What an optimal T2′ certificate looks like

Example 1: the radical cation of ozone, in 6-31G*

O₃⁺, the radical cation of ozone (SMILES O=[O+][O-], with its heavy atoms numbered from the left). Its nuclei are fixed at these points, in Å:
O1 0 −1.099 0.132
O2 0 0 −0.263
O3 0 1.099 0.132
We keep 17 electrons in 39 localized ROHF/6-31G* orbitals of the doublet, and freeze 6 core electrons. Filled in Hartree–Fock: 1 = s(O1), 2 = p(O1), 3 = σ(O1–O2), 4 = πx(O1–O2), 5 = sp(O2), 6 = σ(O2–O3), 7 = s(O3), 8 = px(O3). Half filled: 9 = p(O3). Empty: 10 = σ*(O1–O2), 11 = πx*(O1–O2–O3), 12 = σ*(O2–O3). Outer (empty, and beyond the valence shells): 13–21 = s, px, py, pz, dxy, dyz, dz², dxz, dx²−y² on O1; 22–30 = s, px, py, pz, dxy, dyz, dz², dxz, dx²−y² on O2; 31–39 = s, px, py, pz, dxy, dyz, dz², dxz, dx²−y² on O3.

H is the Hamiltonian in these orbitals, defined by its integrals rounded to doubles, and E₀ is its lowest doublet energy, in this finite basis and not the continuum. Energies are in millihartree, measured from the Hartree–Fock energy, rounded to −223.81257 hartree. Hartree–Fock means the solution that our iterations reach, which need not be the lowest. Bounds are proved, rounding errors included, and other numbers are only computed. The bounds are rounded outwards, and the windows between them come from the printed numbers. A solve can stop short of its optimum, usually by under 0.1 millihartree, so two solves of the same program can differ slightly.

A lower bound L comes from a semidefinite program that writes H − L as a sum of squares, plus terms that vanish at this electron number and spin. The P, Q and G conditions supply the squares O†O in which O is a sum of terms a_p a_q (P), of terms a†_p a†_q (Q), or of terms a†_p a_q and a constant (G). The T2′ condition supplies (C + u)†(C + u) + (C + v)(C + v)†, whose three-body parts cancel. Here C is a sum of cubic terms a†_p a_q a_r, and u and v are sums of single annihilators. We take the state with S_z = S, and use the terms of T2′ that change S_z by ½. The dual program minimizes the energy over one- and two-electron density matrices that give the vanishing terms a zero mean and no allowed square a negative one. No real state need have these relaxed density matrices. A square's mean is a quadratic form in its coefficients, so each condition says that this form's matrix has no negative eigenvalue. To write it, we normal-order the terms with respect to Hartree–Fock, and count distinct products of spin-orbital operators as orthonormal.

An upper bound comes from a trial state, for which we try two or more choices of orbitals and starting point, suggested by a rough solve with T2′, and keep the most promising. Apart from the bound, we compute the state's second-order perturbation correction, from a random sample of its terms if there are too many to sum. After the rough solve, each solve starts near the trial state's density matrices or from an earlier solution, so a relaxed value that hardly affects the lower bound can stay too close to the trial state's.

A selected-CI trial state of about 1 million determinants in natural orbitals gives E₀ ≤ −567.3, and second-order perturbation theory would lower its energy by 26.7. P, Q and G give E₀ ≥ −788.7, so the window between the bounds is 221.4 wide. Adding T2′ gives E₀ ≥ −603.0, a window of 35.7.

Where the energy is. The pair energy of two occupied orbitals is the mean of the terms of H that move an electron from each into the empty orbitals.
pair (a selection) | in the trial state | relaxed, with P, Q and G | relaxed, with T2′ too
1,1: s(O1), s(O1) | −13.6 | −25.7 | −15.9
1,2: s(O1), p(O1) | −14.8 | −21.3 | −17.2
3,3: σ(O1–O2), σ(O1–O2) | −17.4 | −29.5 | −19.1
3,4: σ(O1–O2), πx(O1–O2) | −30.5 | −41.2 | −32.9
4,4: πx(O1–O2), πx(O1–O2) | −25.4 | −33.4 | −26.7
5,5: sp(O2), sp(O2) | −10.7 | −20.8 | −12.4
6,6: σ(O2–O3), σ(O2–O3) | −18.5 | −31.1 | −20.4
6,8: σ(O2–O3), px(O3) | −21.0 | −28.0 | −22.7
7,7: s(O3), s(O3) | −12.2 | −23.1 | −14.2
7,8: s(O3), px(O3) | −15.5 | −21.8 | −17.6
8,8: px(O3), px(O3) | −19.7 | −25.6 | −20.7

Where the slack is. The certificate isn't unique, since a conserved quantity such as N̂ times an annihilator can be moved between C and u and v. We move all of those out of C, which makes its coefficients traceless. A block's weight is the sum of its squared coefficients, its rank counts its orthogonal squares that weigh over 1 millihartree, and its slack is the mean of its squares in the trial state. The slacks add up to the window, apart from rounding. With T2′, the ranks can depend on how many squares our solver starts with, and need not be what the optimum requires. With P, Q and G alone:
block | rank | weight | slack
same-spin P | 748 | 71000 | 13.59
opposite-spin P | 859 | 87000 | 38.56
same-spin Q | 17 | 540 | 2.44
opposite-spin Q | 38 | 3200 | 15.42
spin-conserving G | 444 | 95000 | 126.39
spin-flip G | 331 | 27000 | 24.91
With T2′:
block | rank | weight | slack
same-spin P | 241 | 6000 | 0.02
opposite-spin P | 243 | 14000 | 0.53
same-spin Q | 1 | 18 | 0.00
opposite-spin Q | 5 | 510 | 0.30
spin-conserving G | 36 | 8100 | 5.04
spin-flip G | 5 | 17 | 0.00
T2′ | 86 | 120000 | 29.74

Dressed annihilators. The Hartree–Fock state is annihilated by a_s if s is empty and by a†_s if s is filled. So call a_s the leading term of s, in u if s is empty and in v if it is filled. Let Z be the Gram matrix of the T2′ squares' coefficients, and let W be its block on the leading terms. Column s of Z W⁻¹ defines a square τ_s with the coefficient 1 on the leading term of s and 0 on the other leading terms. Here W is nearly singular, so in forming the τ_s we don't count the leading terms of 9↑, 11↑ and 9↓. With no repulsion, W could be f − μ on the empty orbitals and μ − f on the filled ones, for the Fock matrix f and a Fermi level μ. The table compares them, for the valence orbitals and one outer orbital of each type. It then gives, in thousandths, the trial state's mean of the leading term's square alone (n_s or 1 − n_s, for one spin), its mean of τ_s, and the mean of τ_s at the relaxed density matrices of P, Q and G, where a negative value is a violation. We start the solver with each W_ss near |f_ss − μ|. We stop it once the bound has settled, so a W_ss that hardly affects the bound can still be well off its optimal value.
orbital (a selection) | f_ss | W_ss | leading term alone | τ_s | τ_s, relaxed
1↑ s(O1) | −1461 | 540 | 10.5 | 1.12 | −9.3
1↓ s(O1) | −1454 | 487 | 14.7 | 1.29 | −11.5
2↑ p(O1) | −1005 | 132 | 18.0 | 3.43 | −15.2
2↓ p(O1) | −993 | 78 | 281.5 | 8.54 | 29.4
3↑ σ(O1–O2) | −1871 | 941 | 15.9 | 0.99 | −12.6
3↓ σ(O1–O2) | −1852 | 890 | 21.4 | 1.13 | −14.8
4↑ πx(O1–O2) | −1134 | 322 | 39.7 | 2.07 | −21.8
4↓ πx(O1–O2) | −1130 | 269 | 38.0 | 3.10 | −20.9
5↑ sp(O2) | −1378 | 464 | 11.3 | 1.35 | −11.3
5↓ sp(O2) | −1287 | 369 | 97.6 | 2.69 | −12.4
6↑ σ(O2–O3) | −1861 | 926 | 16.9 | 1.06 | −12.6
6↓ σ(O2–O3) | −1832 | 872 | 24.6 | 1.24 | −12.4
7↑ s(O3) | −1532 | 565 | 11.1 | 1.10 | −8.6
7↓ s(O3) | −1402 | 473 | 14.3 | 1.32 | −10.2
8↑ px(O3) | −1022 | 188 | 122.6 | 3.10 | −26.6
8↓ px(O3) | −989 | 122 | 114.7 | 6.08 | −23.0
9↑ p(O3) | −1026 | 90 | 22.9 | – | –
9↓ p(O3) | −266 | 23 | 376.2 | – | –
10↑ σ*(O1–O2) | 221 | 420 | 28.4 | 1.74 | −12.8
10↓ σ*(O1–O2) | 243 | 477 | 19.9 | 1.33 | −10.1
11↑ πx*(O1–O2–O3) | −335 | 5 | 150.9 | – | –
11↓ πx*(O1–O2–O3) | −325 | 59 | 136.2 | 6.81 | −32.4
12↑ σ*(O2–O3) | 192 | 407 | 24.1 | 1.79 | −12.5
12↓ σ*(O2–O3) | 234 | 475 | 20.3 | 1.34 | −10.0
13↑ outer s(O1) | 1320 | 1538 | 2.9 | 0.28 | −0.5
14↑ outer px(O1) | 843 | 1059 | 3.6 | 0.32 | −1.1
17↑ outer dxy(O1) | 1958 | 2103 | 1.6 | 0.18 | −1.4

Off the diagonal, for spin up:
orbitals (a selection) | f_st | W_st
6,7 (occupied) | −337 | 276
1,3 (occupied) | −323 | 272
5,6 (occupied) | −224 | 198
3,5 (occupied) | −179 | 159
22,30 (empty) | −624 | −588
26,35 (empty) | 454 | 414
24,27 (empty) | 453 | 432
17,26 (empty) | 450 | 414

Double excitations. If the state has the amplitude t on the excitation i↑ j↓ → a↑ b↓, then to first order τ_a needs the term −t a†_b↓ a_j↓ a_i↑ and τ_i the term t a†_j↓ a_b↓ a_a↑, in order to vanish on it. First-order perturbation theory with the diagonal of f gives t = −(ai|bj)/Δ, where Δ = f_aa + f_bb − f_ii − f_jj. The trial state's counterpart is ⟨a†_a↑ a†_b↓ a_j↓ a_i↑⟩.
i,j → a,b (a selection) | (ai|bj) | Δ | first-order t | trial state | coefficient in τ_a | in τ_i
2,8 → 12,11: p(O1), px(O3) → σ*(O2–O3), πx*(O1–O2–O3) | 26 | 1861 | −0.014 | −0.027 | 0.026 | −0.020
3,2 → 10,9: σ(O1–O2), p(O1) → σ*(O1–O2), p(O3) | 21 | 2819 | −0.007 | −0.030 | 0.005 | −0.013
3,3 → 10,10: σ(O1–O2), σ(O1–O2) → σ*(O1–O2), σ*(O1–O2) | 207 | 4187 | −0.049 | −0.052 | 0.057 | −0.058
3,4 → 10,11: σ(O1–O2), πx(O1–O2) → σ*(O1–O2), πx*(O1–O2–O3) | 155 | 2897 | −0.054 | −0.040 | 0.057 | −0.059
4,2 → 11,9: πx(O1–O2), p(O1) → πx*(O1–O2–O3), p(O3) | 23 | 1526 | −0.015 | −0.061 | – | −0.033
4,3 → 11,10: πx(O1–O2), σ(O1–O2) → πx*(O1–O2–O3), σ*(O1–O2) | 155 | 2894 | −0.054 | −0.039 | – | −0.057
4,4 → 11,11: πx(O1–O2), πx(O1–O2) → πx*(O1–O2–O3), πx*(O1–O2–O3) | 190 | 1604 | −0.118 | −0.087 | – | −0.178
4,8 → 11,11: πx(O1–O2), px(O3) → πx*(O1–O2–O3), πx*(O1–O2–O3) | −31 | 1463 | 0.021 | 0.038 | – | 0.064
6,5 → 12,9: σ(O2–O3), sp(O2) → σ*(O2–O3), p(O3) | 93 | 3074 | −0.030 | −0.027 | 0.040 | −0.035
6,6 → 12,12: σ(O2–O3), σ(O2–O3) → σ*(O2–O3), σ*(O2–O3) | 213 | 4119 | −0.052 | −0.054 | 0.062 | −0.063
6,8 → 12,11: σ(O2–O3), px(O3) → σ*(O2–O3), πx*(O1–O2–O3) | −93 | 2717 | 0.034 | 0.039 | −0.037 | 0.041
8,2 → 11,9: px(O3), p(O1) → πx*(O1–O2–O3), p(O3) | −26 | 1414 | 0.018 | 0.158 | – | 0.071
8,4 → 11,11: px(O3), πx(O1–O2) → πx*(O1–O2–O3), πx*(O1–O2–O3) | −31 | 1492 | 0.021 | 0.036 | – | 0.082
8,5 → 11,9: px(O3), sp(O2) → πx*(O1–O2–O3), p(O3) | −60 | 1708 | 0.035 | 0.086 | – | 0.073
8,6 → 11,12: px(O3), σ(O2–O3) → πx*(O1–O2–O3), σ*(O2–O3) | −93 | 2753 | 0.034 | 0.033 | – | 0.043
8,8 → 11,11: px(O3), px(O3) → πx*(O1–O2–O3), πx*(O1–O2–O3) | 103 | 1351 | −0.076 | −0.098 | – | −0.129
9,2 → 10,9: p(O3), p(O1) → σ*(O1–O2), p(O3) | −13 | 1974 | 0.007 | 0.051 | −0.023 | –

Other terms. These are the largest coefficients of a†_p↓ a_q↓ a_r↑ in some of the τ_s for spin up. Before each we give the integral (sr|pq), to which its product with a†_s contributes.

τ_2, led by p(O1):
p,q,r | (sr|pq) | coefficient
1,2,1: s(O1), p(O1), s(O1) | 140 | −0.25
7,9,7: s(O3), p(O3), s(O3) | −13 | 0.20
2,2,2: p(O1), p(O1), p(O1) | 821 | −0.19
13,13,2: outer s(O1), outer s(O1), p(O1) | 594 | −0.15
16,16,2: outer pz(O1), outer pz(O1), p(O1) | 609 | −0.15
1,1,2: s(O1), s(O1), p(O1) | 772 | −0.15
9,9,9: p(O3), p(O3), p(O3) | −47 | 0.14
34,34,9: outer pz(O3), outer pz(O3), p(O3) | −36 | 0.14

τ_4, led by πx(O1–O2):
p,q,r | (sr|pq) | coefficient
1,1,11: s(O1), s(O1), πx*(O1–O2–O3) | 187 | −0.19
4,11,11: πx(O1–O2), πx*(O1–O2–O3), πx*(O1–O2–O3) | 190 | −0.18
14,14,11: outer px(O1), outer px(O1), πx*(O1–O2–O3) | 130 | −0.18
20,20,11: outer dxz(O1), outer dxz(O1), πx*(O1–O2–O3) | 133 | −0.17
17,17,11: outer dxy(O1), outer dxy(O1), πx*(O1–O2–O3) | 125 | −0.15
2,2,11: p(O1), p(O1), πx*(O1–O2–O3) | 151 | −0.14
21,21,11: outer dx²−y²(O1), outer dx²−y²(O1), πx*(O1–O2–O3) | 127 | −0.14
13,13,11: outer s(O1), outer s(O1), πx*(O1–O2–O3) | 107 | −0.13

τ_12, led by σ*(O2–O3):
p,q,r | (sr|pq) | coefficient
7,7,7: s(O3), s(O3), s(O3) | 63 | 0.11
12,12,12: σ*(O2–O3), σ*(O2–O3), σ*(O2–O3) | 802 | 0.09
6,6,12: σ(O2–O3), σ(O2–O3), σ*(O2–O3) | 833 | 0.09
7,7,6: s(O3), s(O3), σ(O2–O3) | −157 | −0.07
2,2,2: p(O1), p(O1), p(O1) | −69 | −0.07
1,1,2: s(O1), s(O1), p(O1) | −71 | −0.06
12,6,6: σ*(O2–O3), σ(O2–O3), σ(O2–O3) | 213 | 0.06
6,12,6: σ(O2–O3), σ*(O2–O3), σ(O2–O3) | 213 | 0.06

How the squares rebuild H. The term a†_s↑ a†_p↓ a_q↓ a_r↑ has the coefficient (sr|pq) in H. The T2′ squares supply it through products of a cubic term with a single operator from u or v, which can carry any of the four indices, and through products of two cubic terms. Up to rounding, the parts in each row add up to the integral.
integral (a selection) | value | single s | single r | single p | single q | two cubic terms | P | Q and G
(1,2|1,2) | 140 | 40 | 6 | 32 | 4 | 2 | 1 | 56
(3,10|3,10) | 207 | 53 | 25 | 50 | 29 | 15 | 2 | 34
(5,9|5,9) | 91 | 33 | 0 | 24 | −3 | 18 | 0 | 19
(6,12|6,12) | 213 | 54 | 27 | 51 | 30 | 16 | 2 | 35
(7,8|7,8) | 118 | 41 | 4 | 41 | 5 | 0 | 1 | 27
(7,9|7,9) | 130 | 40 | 5 | 33 | 3 | 4 | 1 | 45
(7,9|37,9) | 93 | 3 | 8 | 52 | 0 | 9 | 0 | 21
(7,31|9,34) | 90 | 8 | 31 | 0 | 27 | 5 | 3 | 16
(9,34|9,34) | 114 | 2 | 40 | 0 | 42 | 6 | 6 | 17
(22,23|22,23) | 98 | 4 | 3 | 3 | 3 | 14 | 62 | 9
(31,32|31,32) | 96 | 0 | 7 | −1 | 7 | 17 | 57 | 9

Example 2: the ozonide ion with its O1–O2 and O2–O3 bonds stretched to 1.55 Å, in 6-31G

The definitions and methods carry over from above, with every symbol now referring to this example.

The ozonide ion (O₃⁻, SMILES [O]O[O-], with its heavy atoms numbered from the left), with its O1–O2 and O2–O3 bonds stretched from 1.33 to 1.55 Å. Its nuclei are fixed at these points, in Å:
O1 0 −1.322 0.27
O2 0 0 −0.539
O3 0 1.322 0.27
We keep 19 electrons in 24 delocalized ROHF/6-31G orbitals of the doublet, and freeze 6 core electrons. They are named by their main parts. Filled in Hartree–Fock: 1 = s(O1) + s(O2) + s(O3), 2 = s(O1) + σ(O1–O2–O3) − s(O3), 3 = s(O1) − s(O2) + pz(O2) + s(O3), 4 = p(O1) + pz(O2) + p(O3), 5 = σ(O1–O2–O3), 6 = px(O1) + px(O3), 7 = px(O1) − px(O3), 8 = p(O1) + σ(O1–O2–O3) − p(O3), 9 = p(O1) − pz(O2) + p(O3). Half filled: 10 = px(O2). Empty: 11 = σ*(O1–O2) − σ*(O2–O3), 12 = σ*(O1–O2) + σ*(O2–O3). Outer (empty, and beyond the valence shells): 13–16 = s, px, py, pz on O1; 17–20 = s, px, py, pz on O2; 21–24 = s, px, py, pz on O3.

Energies are in millihartree, measured from the Hartree–Fock energy, rounded to −224.24613 hartree.

A selected-CI trial state of about 1 million determinants in localized orbitals gives E₀ ≤ −423.2, and second-order perturbation theory would lower its energy by 8.4. P, Q and G give E₀ ≥ −542.6, so the window between the bounds is 119.4 wide. Adding T2′ gives E₀ ≥ −440.6, a window of 17.4.

Where the energy is.
pair (a selection) | in the trial state | relaxed, with P, Q and G | relaxed, with T2′ too
1,4 | −5.9 | −9.2 | −6.2
3,5 | −7.8 | −11.3 | −8.2
4,5 | −17.9 | −18.4 | −18.5
4,9 | −7.6 | −9.0 | −7.8
5,5 | −16.4 | −21.0 | −17.1
5,9 | −13.1 | −16.7 | −13.5
5,10 | −7.9 | −11.2 | −8.6
6,7 | −6.6 | −9.3 | −6.7
8,8 | −7.6 | −10.6 | −8.4
8,9 | −10.6 | −11.8 | −11.2

Where the slack is. With P, Q and G alone:
block | rank | weight | slack
same-spin P | 130 | 16000 | 7.93
opposite-spin P | 159 | 15000 | 11.45
same-spin Q | 35 | 880 | 3.00
opposite-spin Q | 58 | 4300 | 13.74
spin-conserving G | 239 | 35000 | 69.91
spin-flip G | 181 | 7300 | 13.23
With T2′:
block | rank | weight | slack
same-spin P | 20 | 320 | 0.01
opposite-spin P | 36 | 1400 | 0.07
same-spin Q | 9 | 91 | 0.08
opposite-spin Q | 19 | 1800 | 0.89
spin-conserving G | 27 | 4500 | 2.86
spin-flip G | 7 | 43 | 0.00
T2′ | 56 | 39000 | 13.38

Dressed annihilators. Here W is nearly singular, so in forming the τ_s we don't count the leading terms of 11↑, 8↓, 9↓ and 10↓.
orbital (a selection) | f_ss | W_ss | leading term alone | τ_s | τ_s, relaxed
1↑ | −1215 | 884 | 6.5 | 0.36 | −5.4
1↓ | −1127 | 826 | 7.4 | 0.41 | −7.6
2↑ | −977 | 703 | 8.0 | 0.40 | −6.4
2↓ | −966 | 661 | 8.1 | 0.43 | −8.4
3↑ | −851 | 586 | 8.9 | 0.48 | −8.1
3↓ | −789 | 522 | 9.3 | 0.57 | −11.0
4↑ | −381 | 222 | 38.3 | 1.79 | −12.2
4↓ | −357 | 160 | 36.8 | 2.65 | −17.1
5↑ | −353 | 238 | 50.3 | 2.01 | −15.2
5↓ | −331 | 168 | 48.8 | 3.11 | −28.7
6↑ | −325 | 129 | 10.1 | 5.35 | −7.9
6↓ | −256 | 98 | 276.1 | 3.88 | −27.0
7↑ | −242 | 57 | 11.8 | 3.35 | −13.2
7↓ | −204 | 18 | 71.3 | 17.02 | −61.0
8↑ | −211 | 69 | 46.6 | 6.02 | −15.4
8↓ | −206 | 21 | 40.0 | – | –
9↑ | −209 | 66 | 64.4 | 6.76 | −14.7
9↓ | −198 | 15 | 55.5 | – | –
10↑ | −357 | 117 | 13.0 | 5.70 | −0.8
10↓ | 380 | 7 | 334.1 | – | –
11↑ | 445 | 16 | 110.4 | – | –
11↓ | 465 | 88 | 92.2 | 7.94 | −28.4
12↑ | 538 | 81 | 77.0 | 7.18 | −36.4
12↓ | 555 | 152 | 66.8 | 4.57 | −28.6
13↑ | 1716 | 1206 | 4.7 | 0.23 | −1.6
14↑ | 1446 | 937 | 8.9 | 0.37 | −2.7

Off the diagonal, for spin up:
orbitals (a selection) | f_st | W_st
6,10 (occupied) | −134 | 102
1,3 (occupied) | 31 | −8
17,20 (empty) | 201 | 186
17,21 (empty) | −161 | −152
21,23 (empty) | −134 | −128
15,19 (empty) | −108 | −81

Double excitations.
i,j → a,b (a selection) | (ai|bj) | Δ | first-order t | trial state | coefficient in τ_a | in τ_i
4,4 → 11,11 | 70 | 1648 | −0.042 | −0.060 | – | −0.065
4,5 → 11,12 | 76 | 1712 | −0.044 | −0.047 | – | −0.057
4,6 → 11,10 | −54 | 1462 | 0.037 | 0.079 | – | 0.051
4,7 → 12,10 | −17 | 1503 | 0.011 | 0.037 | −0.008 | 0.037
5,4 → 12,11 | 76 | 1713 | −0.044 | −0.046 | 0.053 | −0.050
5,5 → 11,11 | 63 | 1594 | −0.040 | −0.031 | – | −0.046
5,5 → 12,12 | 136 | 1777 | −0.077 | −0.080 | 0.114 | −0.099
5,6 → 12,10 | −79 | 1527 | 0.052 | 0.090 | −0.068 | 0.060
5,7 → 11,10 | −38 | 1382 | 0.027 | 0.056 | – | 0.064
5,9 → 11,12 | −39 | 1551 | 0.025 | 0.038 | – | 0.037
8,5 → 11,11 | 32 | 1452 | −0.022 | −0.028 | – | −0.017
8,6 → 12,10 | −26 | 1385 | 0.019 | 0.066 | −0.029 | 0.045
8,7 → 11,10 | −27 | 1240 | 0.022 | 0.090 | – | 0.065
8,8 → 11,11 | 41 | 1327 | −0.031 | −0.057 | – | −0.065
9,5 → 12,11 | −39 | 1543 | 0.025 | 0.040 | −0.052 | 0.075
9,6 → 11,10 | 27 | 1290 | −0.021 | −0.106 | – | −0.068
9,7 → 12,10 | 25 | 1331 | −0.019 | −0.075 | 0.015 | −0.044
9,9 → 12,12 | 36 | 1500 | −0.024 | −0.047 | 0.055 | −0.061
10,6 → 18,10 | −60 | 2346 | 0.026 | 0.038 | −0.030 | 0.016

Other terms.

τ_5:
p,q,r | (sr|pq) | coefficient
19,19,12 | −146 | 0.14
17,17,12 | −131 | 0.12
10,10,12 | −171 | 0.11
1,3,12 | 118 | −0.11
3,1,12 | 118 | −0.10
5,12,12 | 136 | −0.10
18,18,12 | −137 | 0.10
20,20,12 | −139 | 0.09

τ_7:
p,q,r | (sr|pq) | coefficient
2,7,2 | 73 | −0.44
2,6,3 | 54 | −0.33
3,6,2 | 53 | −0.31
1,6,2 | 45 | −0.29
3,7,3 | 50 | −0.26
3,10,2 | −31 | 0.25
1,7,3 | 33 | −0.24
21,22,2 | 55 | −0.24

How the squares rebuild H.
integral (a selection) | value | single s | single r | single p | single q | two cubic terms | P | Q and G
(1,3|5,12) | 118 | 26 | 3 | 21 | 18 | 24 | 0 | 24
(2,3|6,7) | 192 | 17 | 11 | 17 | 6 | 90 | 0 | 52
(2,3|11,12) | 159 | 17 | 6 | 12 | 28 | 62 | 0 | 34
(5,11|6,7) | 96 | 25 | 0 | 6 | 1 | 43 | 0 | 21
(5,12|5,12) | 136 | 26 | 9 | 21 | 18 | 32 | 0 | 30
(6,7|6,7) | 251 | 12 | 8 | 23 | 10 | 114 | 0 | 85
(6,7|10,7) | −97 | −3 | −5 | 11 | −14 | −59 | 0 | −27
(6,7|11,12) | 187 | 8 | 4 | 13 | 31 | 90 | 0 | 41
(10,18|10,18) | 139 | 5 | 48 | 1 | 50 | 3 | 1 | 31
(11,12|11,12) | 193 | 7 | 24 | 13 | 34 | 75 | 0 | 39
(17,18|17,18) | 101 | 12 | 16 | 17 | 17 | 21 | 17 | 0